How many electrons can the nuclei of B₅H₉ hold?

Nuclei are fixed anywhere in the continuum: five of charge 5 and nine of charge 1. H is the nonrelativistic Coulomb Hamiltonian of N electrons, and E the bottom of its spectrum. Bound the largest N for which E is an eigenvalue.

The upper bounds in step 2 and the final percentage are rounded up.

1. Lieb's argument. Let φ = Σ μₖ/dₖ, with dₖ the distance to nucleus k and weights μₖ that sum to 1. Let ψ be a normalizable ground state, and take the inner product of (H − E)ψ = 0 with φ(rᵢ)⁻¹ψ, the weight being cut off far away if need be. The Hamiltonian without particle i is at least E, and the kinetic term is positive, as φ is superharmonic. Summing over i, the weighted repulsion averages less than the weighted attraction. Electron i's share in nucleus k is gᵢₖ = μₖ/(dᵢₖφᵢ) ≤ 1, and Gₖ = Σᵢ gᵢₖ, so the attraction is Σ ZₖGₖ/μₖ. A pair's weight is 1/φᵢ + 1/φⱼ = Σₖ gᵢₖgⱼₖ(dᵢₖ + dⱼₖ)/μₖ, and dᵢₖ + dⱼₖ ≥ rᵢⱼ, so the repulsion is at least Σ (Gₖ² − Gₖ)/(2μₖ). With cₖ = 2Zₖ + 1, some positions of the electrons therefore have Σ (Gₖ − cₖ/2)²/μₖ < Σ cₖ²/(4μₖ). Here Σ Gₖ = N and Σ cₖ = 5·11 + 9·3 = 82, so Cauchy–Schwarz gives 2N < 82 + √(Σ cₖ²/μₖ).

2. The weights.
Equal, with μ = 1/14 for charge 5 and 1/14 for charge 1: Σ cₖ²/μₖ = 5·11²·14 + 9·3²·14 = 9604, so N < 90.
In proportion to Zₖ, with μ = 5/34 for charge 5 and 1/34 for charge 1: Σ cₖ²/μₖ = 5·11²·34/5 + 9·3²·34 = 6868, so N < 82.44.
In proportion to cₖ, with μ = 11/82 for charge 5 and 3/82 for charge 1: Σ cₖ²/μₖ = 5·11²·82/11 + 9·3²·82/3 = 6724, so N < 82.

3. From below. By Newton's theorem, one more electron in a spherical shell of large radius R feels at least the net charge of the rest, while its kinetic energy falls as 1/R² (Zhislin). The last electron sees a net charge 35 − N, so every N ≤ 34 is bound.

Result: the largest N is between 34 and 81, an excess of at most 139% of the nuclear charge.